A particle in a polyiamond of 28 triangles

·· ·· ·· ·· ▲A ·· ·· ··
·· ▲B ·· ▲C ▼D ▲E ▼F ··
▲G ▼H ▲I ▼J ▲K ▼L ▲M ▼N
▼O ▲P ▼Q ▲R ▼S ▲T ▼U ▲V
▲W ▼X ▲Y ▼Z ▲a ▼b ·· ··

These equilateral triangles of side 1 are joined along their common edges. Bound the lowest eigenvalue λ₁ of the continuum −∇² with hard walls. How much must be known about the higher levels?

Bounds are rounded outwards (lower ones down, upper ones up), and the tabulated levels μ are rounded down and Ritz values up. Gaps come from the printed bounds.

The area is 7√3, so Faber–Krahn gives λ₁ ≥ 1.498. Along the three lattice directions, chord lengths ℓ are at most (5, 4, 4) in I and Q; (4, 4, 4) in L and R; (5, 4, 3) in J and P. Each chord costs at least π²/ℓ², |∇ψ|² is 2/3 of the three squared derivatives' sum, and no triangle, listed or not, has a smaller Σ1/ℓ² than the first, so λ₁ ≥ (2π²/3)(1/25 + 1/16 + 1/16) ≥ 1.085.

Crouzeix–Raviart functions are linear on each triangle and match only at edge midpoints. Their lowest level μ obeys μu = 16u − 4s, where s sums u over the other edges of an edge's two triangles. By Collatz–Wielandt, the largest s/u for any positive u on the 33 inner edges bounds μ from below:

edge | u | s | s/u ≤
AD | 20 | 31 + 38 = 69 | 3.450
BH | 24 | 28 + 58 = 86 | 3.584
CD | 31 | 20 + 54 + 38 = 112 | 3.613
CJ | 54 | 31 + 77 + 86 = 194 | 3.593
DE | 38 | 20 + 31 + 27 + 59 = 137 | 3.606
EF | 27 | 38 + 59 = 97 | 3.593
EL | 59 | 38 + 27 + 84 + 62 = 211 | 3.577
GH | 28 | 24 + 18 + 58 = 100 | 3.572
GO | 18 | 28 + 35 = 63 | 3.500
HI | 58 | 24 + 28 + 77 + 80 = 209 | 3.604
IJ | 77 | 54 + 58 + 80 + 86 = 278 | 3.611
IQ | 80 | 58 + 77 + 67 + 86 = 288 | 3.600
JK | 86 | 54 + 77 + 84 + 95 = 310 | 3.605
KL | 84 | 59 + 86 + 95 + 62 = 302 | 3.596
KS | 95 | 86 + 84 + 92 + 80 = 342 | 3.600
LM | 62 | 59 + 84 + 31 + 50 = 224 | 3.613
MN | 31 | 62 + 50 = 112 | 3.613
MU | 50 | 62 + 31 + 57 + 30 = 180 | 3.600
OP | 35 | 18 + 67 + 41 = 126 | 3.600
PQ | 67 | 80 + 35 + 41 + 86 = 242 | 3.612
PX | 41 | 35 + 67 + 19 + 27 = 148 | 3.610
QR | 86 | 80 + 67 + 92 + 70 = 309 | 3.594
RS | 92 | 95 + 86 + 70 + 80 = 331 | 3.598
RZ | 70 | 86 + 92 + 37 + 36 = 251 | 3.586
ST | 80 | 95 + 92 + 57 + 45 = 289 | 3.613
TU | 57 | 50 + 80 + 45 + 30 = 205 | 3.597
Tb | 45 | 80 + 57 + 23 = 160 | 3.556
UV | 30 | 50 + 57 = 107 | 3.567
WX | 19 | 41 + 27 = 68 | 3.579
XY | 27 | 41 + 19 + 37 = 97 | 3.593
YZ | 37 | 70 + 27 + 36 = 133 | 3.595
Za | 36 | 70 + 37 + 23 = 130 | 3.612
ab | 23 | 45 + 36 = 81 | 3.522

So μ ≥ 16 − 4×112/31 = 48/31, from CD, LM and MN. Liu's bound 1/λ₁ ≤ 1/μ + (0.1893h)² allows for what such functions miss on triangles of side h. With h = 1 it gives λ₁ ≥ 1.466. From above, take a continuous piecewise linear ψ with these values on the lattice with h = 1/2, where dots lie on the wall:

                     ·
                   ·   ·
         ·       ·   2   ·   ·   ·
       ·   ·   ·   5   5   3   ·
     ·   3   ·   8  11   8   ·   ·   ·
   ·   5   9  13  16  14   9   3   ·
 ·   4  10  16  19  19  14   7   ·
   ·   7  14  18  19  16   9   3   ·
     ·   8  13  15  14   8   ·   ·   ·
   ·   3   6   8   8   6   ·
 ·   ·   ·   ·   ·   ·   ·

With Σψ² = 4680 and Σψψ′ = 12338 over neighbouring pairs, λ₁ ≤ 32(14040 − 12338)/(14040 + 12338) ≤ 2.065. On finer meshes, the same two methods give:

h | edges | μ | lower | upper | gap/upper | time
1/2 | 150 | 1.7884 | 1.760 | 2.057 | 14% | 10 ms
1/4 | 636 | 1.856 | 1.848 | 1.954 | 5.4% | 20 ms
1/8 | 2616 | 1.882 | 1.880 | 1.920 | 2.1% | 60 ms
1/16 | 10608 | 1.89258 | 1.892 | 1.908 | 0.84% | 0.6 s (also bounding λ₂ to λ₅)

The finest mesh also proves λ₂ ≥ ρ = 4.01. For a normalized trial state u of energy Λ < ρ and a field σ with div σ = −Λu, let η² = ∫|σ − ∇u|². Lehmann–Goerisch gives 1/λ₁ ≤ 1/Λ + ρη²/(Λ²(ρ − Λ)).

degree | triangles | η² | lower | upper Λ | gap/upper | time
2 | 112 | 0.028 | 1.867 | 1.920 | 2.8% | 20 ms
4 | 112 | 0.0070 | 1.890 | 1.9041 | 0.74% | 30 ms
2 | 224, graded | 0.00392 | 1.8957 | 1.9032 | 0.39% | 20 ms
4 | 336, graded | 3.3×10⁻⁵ | 1.899656 | 1.899719 | 0.0033% | 60 ms

Keep degree 4 without grading, whose lowest Ritz values are 1.9041, 4.034, 5.268 and 7.396. With n states, ρ must bound level n + 1 and exceed the n-th of these.

n | source of ρ | ρ | λ₁ ≥ | gap/1.9041
1 | two equal discs (Krahn–Szegő) | 2.99 | 1.885 | 1.0%
1 | h = 1/2 | 3.64 | 1.889 | 0.79%
1 | h = 1/4 | 3.90 | 1.890 | 0.74%
1 | h = 1/16 | 4.01 | 1.890 | 0.74%
2 | h = 1/16 | 5.23 | 1.893 | 0.58%
4 | h = 1/16 | 7.65 | 1.8947 | 0.49%